Bounds on the spin states of a square-planar d⁴ complex

The cluster has seven orbitals and eight electrons, with model parameters in eV:
- ion A: orbitals xz, yz, xy, z² and x²−y² at ε = −2, with x²−y² raised by 2; U = 3, J = 0.5
- ligand L: orbitals z² and x²−y² at ε = 0; no interaction
Each atom has Σ εᵢnᵢ + U Σ nᵢ↑nᵢ↓, plus Kanamori's (U − 5J/2)nᵢnⱼ − 2J Sᵢ·Sⱼ + J(c†ᵢ↑c†ᵢ↓cⱼ↓cⱼ↑ + h.c.) for each pair of its orbitals. The hopping −t Σσ (c†ᵢσ cⱼσ + h.c.) has t = 1.5 for A(z²)–L(z²); t = 2.55 for A(x²−y²)–L(x²−y²). Ligand orbitals are named after the d orbitals whose symmetry they share.

E(S) is this finite model's lowest energy with total spin S, measured from 1 eV, the rounded minimum without hopping. Which spin is lowest, and how much of the Hilbert space does a proof need?

Bounds are rounded outwards (lower ones down, upper ones up, after a tiny safety margin that can shift even round values). Unless stated otherwise, differences and percentages come from the printed numbers.

Write n(s) for an atom with n electrons and spin s. The atomic multiplets used below are
- A: 4(2) at 1; 4(1) at 3 and 3.863; 4(0) at 4 and 4.863; 5(5/2) at 7; 5(3/2) at 7.938, 9.5 and 10.5; 5(1/2) at 9.438, 10.764, 11 and 12; 6(1) at 18
- L: 0 for any filling

Sort the states of spin S into classes by the multiplet on each atom. If a state's parts have lengths xₖ, then ⟨H⟩ ≥ Σ fₖxₖ² − 2Σ τₖₗxₖxₗ, where fₖ is class k's atomic energy and τₖₗ, for l < k, is the norm of the hopping between two classes. So this comparison matrix's lowest eigenvalue bounds E(S) from below. H also conserves the parity of the electron count in each of {A(z²), L(z²)}, {A(x²−y²), L(x²−y²)}, A(xz), A(yz) and A(xy), so each parity sector can have its own matrix, and E(S) is at least the least of their bounds. Numerically a lowest state lies in (even, even, even, even, even) for S = 0, (even, even, even, odd, odd) for S = 1 and (odd, even, odd, odd, odd) for S = 2. There the matrix has 28 classes for S = 0, 23 classes for S = 1 and 10 classes for S = 2, of which the table lists the main ones.

class | A L | f | τ to earlier rows, S = 0 | τ to earlier rows, S = 1 | τ to earlier rows, S = 2 | x² at the bound, S = 2 | true weight
1 | 4(2) 4(0) | 0 | no such state | no such state | – | 0.774 | 0.786
2 | 4(1) 4(0) | 2 | no such state | – | no such state | – | –
3 | 4(1) 4(0) | 2.863 | no such state | – | no such state | – | –
4 | 4(0) 4(0) | 3 | – | no such state | no such state | – | –
5 | 4(0) 4(0) | 3.863 | – | no such state | no such state | – | –
6 | 5(5/2) 3(1/2) | 6 | no such state | no such state | 2.79 to 1 | 0.123 | 0.123
7 | 5(3/2) 3(1/2) | 6.938 | no such state | 1.22 to 2, 1.23 to 3 | 1.49 to 1 | 0.034 | 0.032
8 | 5(1/2) 3(1/2) | 8.438 | 1.49 to 4, 1.51 to 5 | 0.860 to 2, 0.872 to 3 | no such state | – | –
9 | 5(3/2) 3(1/2) | 8.5 | no such state | 2.94 to 2 | 2.28 to 1 | 0.052 | 0.047
10 | 5(3/2) 3(1/2) | 9.5 | no such state | 2.89 to 3 | no such state | – | –
11 | 5(1/2) 3(1/2) | 9.764 | 1.48 to 5 | no such state | no such state | – | –
12 | 5(1/2) 3(1/2) | 10 | 3.61 to 4 | 2.08 to 2 | no such state | – | –
13 | 5(1/2) 3(1/2) | 11 | 3.54 to 5 | 2.04 to 3 | no such state | – | –
14 | 6(1) 2(1) | 17 | 3.10 to 8, 1.30 to 12, 1.30 to 13 | 1.27 to 7, 2.53 to 8, 0.530 to 9, 0.530 to 10, 1.06 to 12, 1.06 to 13 | 2.19 to 7, 1.50 to 9 | 0.002 | 0.001
the rest | … | … | … | … | … | 0.015 | 0.011

With their entries unrounded, the whole matrices' lowest eigenvalues are at least 0.744, −0.304 and −2.021. Next, keep all states below a cut in f. Alone they give an upper bound. Keeping their coupling to the rest, whose own block is replaced by floors from its comparison matrix, gives a lower bound. For S = 2 the cuts keep 1, 5, 5, 47 and 77 of 140 states. The last row is a verified diagonalization, and the others took 2.6 s in all.

method | E(0) | E(1) | E(2)
classes by charge alone | ≥ 0.262 | ≥ −0.864 | ≥ −2.180
classes by multiplet | ≥ −0.036 | ≥ −1.726 | ≥ −2.525
classes by multiplet and parity | ≥ 0.744 | ≥ −0.455 | ≥ −2.021
cut at 1 eV | ≥ 0.744 | ≥ −0.455 | [−2.021, 0.001]
cut at 3 eV | ≥ 0.744 | [−0.455, 2.001] | [−2.021, 0.001]
cut at 6 eV | [0.744, 3.001] | [−0.455, 2.001] | [−2.021, 0.001]
cut at 10 eV | [0.744, 2.485] | [−0.369, 0.497] | [−2.021, −1.766]
cut at 16 eV | [0.769, 1.142] | [−0.198, 0.036] | [−1.963, −1.824]
all states | [0.8499, 0.8500] | [−0.1661, −0.1660] | [−1.9624, −1.9623]

For S = 2 the multiplet bound in the sector shown misses the last row's upper end by 0.0587 eV, or 3.0% of |E(2)|, which measures the gain from hopping. Making the true state's couplings between classes all negative accounts for 16% of the unrounded slack; that part is interference around loops of classes. Finer classes needn't help: for S = 0, 1 and 2, splitting the charge classes by multiplet lowers the bound. The ground state is a quintet, as the same diagonalization puts the spins not shown at or above 5.43 eV, and the triplet is 1796.2 to 1796.4 meV higher. Given its upper bound, the rows down to classes by charge alone already exclude the other spins shown.

With every hopping scaled, the bound by multiplet and parity and a numerical eigenvector give these brackets.

factor | E(0) | E(1) | E(2) | width/|E(2)|
0.25 | [2.85857, 2.85870] | [1.833, 1.856] | [−0.13862, −0.13826] | 0.26%
0.5 | [2.4371, 2.4405] | [1.346, 1.436] | [−0.5426, −0.5374] | 0.97%
1.5 | [−2.020, −1.513] | [−3.069, −2.536] | [−4.158, −3.962] | 4.9%
2 | [−5.520, −4.362] | [−6.454, −5.389] | [−6.727, −6.321] | 6.4%